The order of the low levels of LiHeH⁴⁺ (line, R = 1.25 bohr)

Two electrons move in the continuum around fixed nuclei: He, Li and H lie on a line in that order, with spacing R, where R = 1.25. In atomic units Ĥ = h₁ + h₂ + 1/r₁₂, with h = −∇²/2 − 2/r_He − 3/r_Li − 1/r_H. Energies omit the nuclear repulsion, 3/1.25 + 6/1.25 + 2/2.5 = 8. The point group is C∞v, of whose rotations about the z axis only multiples of 45° are used to sort the states. Levels are numbered 1¹Σ⁺, 2¹Σ⁺, … in each sector. How much of their order can be proved?

Bounds are rounded outwards (lower ones down, upper ones up). Gaps come from the printed numbers.

The states of h below −1.43 are counted by the eigenvalues above 1 of its Birman–Schwinger kernel. Expanding that in 1518 Sturmians, with a bound on the rest, shows that eigenvalue number 15 is at most 0.966, so there are only 14: 6×σ + 3×π + δ. Gaussian orbitals |i⟩ approximate those, and 3×σ + 2×π more allow for correlation. Bounds on their residuals prove h ≥ Σ eᵢ|i⟩⟨i| − 1.43(1 − P), where P projects on all 21. These are the main ones used below, with their radius about the centre of charge, their mean inverse distance from each kind of centre (which shows where they sit) and their e:

orbital | √⟨r²⟩ | ⟨1/r_He⟩ | ⟨1/r_Li⟩ | ⟨1/r_H⟩ | e
1σ | 0.612 | 0.87 | 2.94 | 0.78 | −6.940
2σ | 1.19 | 2.07 | 1.02 | 0.51 | −4.515
3σ | 1.62 | 0.54 | 1.00 | 1.37 | −3.093
1π | 1.37 | 0.71 | 0.94 | 0.59 | −2.974
4σ | 1.8 | 0.74 | 0.72 | 0.58 | −2.245

Without repulsion a configuration has its bare energy, the sum of its e. A state with an electron outside P is only known to lie above −6.940 − 1.43 = −8.370, a ceiling on every bound from these orbitals. Bazley's projection restores part of the repulsion: by Cauchy–Schwarz, 1/r₁₂ is at least the operator that is (Q r₁₂ Q)⁻¹ on a set Q of configurations and 0 elsewhere, so that replacement lowers every level. Here Q holds all 441 products, and the true Ĥ in the same space gives upper bounds (8.9 s). Each gap is relative to the level's distance below the one-electron ion at −6.938.

level | leading configuration (uncertified) | its bare energy | lower | upper | gap
1¹Σ⁺ | (1σ)² 95% | −6.940 − 6.940 = −13.880 | −12.345 | −12.202 | 2.7%
1³Σ⁺ | 1σ 2σ over 99% | −6.940 − 4.515 = −11.455 | −10.694 | −10.667 | 0.72%
2¹Σ⁺ | 1σ 2σ 95% | −6.940 − 4.515 = −11.455 | −10.505 | −10.411 | 2.7%
2³Σ⁺ | 1σ 3σ 98% | −6.940 − 3.093 = −10.033 | −9.332 | −9.309 | 0.97%
3¹Σ⁺ | 1σ 3σ 94% | −6.940 − 3.093 = −10.033 | −9.217 | −9.149 | 3.1%
1³Π | 1σ 1π 97% | −6.940 − 2.974 = −9.914 | −9.159 | −9.135 | 1.1%
1¹Π | 1σ 1π 94% | −6.940 − 2.974 = −9.914 | −9.075 | −9.026 | 2.3%
3³Σ⁺ | 1σ 4σ 94% | −6.940 − 2.245 = −9.185 | −8.599 | −8.561 | 2.3%
4¹Σ⁺ | 1σ 4σ 86% | −6.940 − 2.245 = −9.185 | −8.586 | −8.542 | 2.7%

The same calculation puts every other level at −8.391 or above, so exactly 4·1 + 1·2 + 3·3 + 1·6 = 21 states lie lower, counting each level's spin and spatial degeneracy. The proved order is 1¹Σ⁺ < 1³Σ⁺ < 2¹Σ⁺ < 2³Σ⁺ < {3¹Σ⁺, 1³Π} < 1¹Π < {3³Σ⁺, 4¹Σ⁺}, with overlapping enclosures in braces.

Separate Temple–Lehmann bounds with correlated Gaussians narrow 1¹Σ⁺ to [−12.2143815, −12.2143477], 1³Σ⁺ to [−10.6705412, −10.6704788] and 1³Π to [−9.139885, −9.139121]. That sharpens the order to 1¹Σ⁺ < 1³Σ⁺ < 2¹Σ⁺ < 2³Σ⁺ < 3¹Σ⁺ < 1³Π < 1¹Π < {3³Σ⁺, 4¹Σ⁺}.

Where one configuration makes up at least half of both a triplet and a singlet of the same symmetry, the best of these enclosures test Hund's rule. The means are those of the pure configuration in each spin:

configuration | levels | ⟨r₁₂⟩ | ⟨1/r₁₂⟩ | singlet − triplet | lower level
1σ 2σ | 1³Σ⁺, 2¹Σ⁺ | 1.42, 1.24 | 0.801, 1.07 | [0.1654788, 0.2595412] | triplet
1σ 3σ | 2³Σ⁺, 3¹Σ⁺ | 1.55, 1.49 | 0.747, 0.940 | [0.092, 0.183] | triplet
1σ 1π | 1³Π, 1¹Π | 1.45, 1.32 | 0.816, 0.983 | [0.064121, 0.113885] | triplet
1σ 4σ | 3³Σ⁺, 4¹Σ⁺ | 1.80, 1.79 | 0.645, 0.707 | [−0.025, 0.057] | undecided